A particle in a convex hexagon

The vertices are A(0, 0), B(3, 0), C(6, 1), D(6, 3), E(5, 4) and F(0, 1). Bound the lowest eigenvalue λ of the continuum −∇² with hard walls.

Bounds are rounded outwards (lower ones down, upper ones up), and mean energies are rounded up. Gaps and errors come from the printed bounds.

Each side has a linear function d that vanishes on it, and a point's distance from it is d/|∇d|.

side | function | length | value at (4, 2) | length/distance
AB | d₁ = y | 3 | 2 | 3/2
BC | d₂ = 3y + 3 − x | √10 | 5 | 2
CD | d₃ = 6 − x | 2 | 2 | 1
DE | d₄ = 9 − x − y | √2 | 3 | 2/3
EF | d₅ = 3x + 5 − 5y | √34 | 7 | 34/7
FA | d₆ = x | 1 | 4 | 1/4

The area is S = 14.5, the perimeter P = 16.4074, and the last column adds up to Q = 10.274. As 5d₂ + 4d₃ + 3d₅ = 54, the inradius is R ≤ 54/(5√10 + 4 + 3√34) ≤ 1.448. With j = 2.4048255… the first zero of J₀, the classical inequalities for convex regions give:

name | inequality | bound
Hersch | λ ≥ (π/2R)² | 1.176
Makai | λ ≥ (πP/4S)² | 0.7898
Faber–Krahn | λ ≥ πj²/S | 1.252
Pólya–Szegő | λ ≤ j²Q/2S | 2.049
Pólya | λ ≤ (πP/2S)² | 3.160

Next, |∇ψ|² = (2/3)(∂yψ)² + (1/4)(∂xψ − ∂yψ)² + (1/12)(3∂xψ + ∂yψ)². The longest chords in these directions are (10/3)×(0, 1) (between E and (5, 2/3)), (9/4)×(1, −1) (between C and (15/4, 13/4)) and 2×(3, 1) (between F and D). On a chord t×v, the squared derivative along v costs at least π²/t², so λ ≥ π²(3/50 + 4/81 + 1/48) ≥ 1.285.

Barta's bound is the infimum of −∇²φ/φ for a positive φ. With φ = d₁^0.1 d₂^0.9 d₃^0.4 d₄^0.5 d₅^0.9 d₆^0.2 that ratio is

0.09/d₁² + 0.9/d₂² + 0.24/d₃² + 0.5/d₄² + 3.06/d₅² + 0.16/d₆² − 0.54/(d₁d₂) + 0.1/(d₁d₄) + 0.9/(d₁d₅) − 0.72/(d₂d₃) + 1.8/(d₂d₄) + 29.16/(d₂d₅) + 0.36/(d₂d₆) − 0.4/(d₃d₄) + 2.16/(d₃d₅) + 0.16/(d₃d₆) − 1.8/(d₄d₅) + 0.2/(d₄d₆) − 1.08/(d₅d₆).

Exact Bernstein coefficients on 12 triangles show it to be at least 1.13. At (4.4, 1.9), where d = (1.9, 4.3, 1.6, 2.7, 8.7, 4.4), it is 1.139. This bound is below Faber–Krahn's.

Crouzeix–Raviart elements prove λ₂ ≥ 2.92, so Temple's bound is mean − variance/(2.92 − mean). The trial states are d₁d₂d₃d₄d₅d₆ times a polynomial. The mean energy and variance below belong to the polynomial that is best for Temple, and Rayleigh's upper bound has its own.

degree | terms | mean | variance | Temple | Rayleigh | gap/Rayleigh | time
0 | 1 | 2.131 | 2.71 | no bound | 2.131 | – | 5 ms
1 | 3 | 1.853 | 1.107 | 0.815 | 1.825 | 55% | 6 ms
2 | 6 | 1.884 | 0.882 | 1.032 | 1.794 | 42% | 7 ms
4 | 15 | 1.896 | 0.6083 | 1.301 | 1.775 | 27% | 10 ms
6 | 28 | 1.935 | 0.452 | 1.476 | 1.769 | 17% | 20 ms
8 | 45 | 1.944 | 0.390 | 1.544 | 1.7666 | 13% | 30 ms

Lehmann–Goerisch with 656 quintic finite-element functions gives 1.764686 ≤ λ ≤ 1.764690. Measured from the latter, Temple's error at degree 8 is about 120 times Rayleigh's. At B, with 161.6°, ψ grows as r^1.11, but these polynomials as r².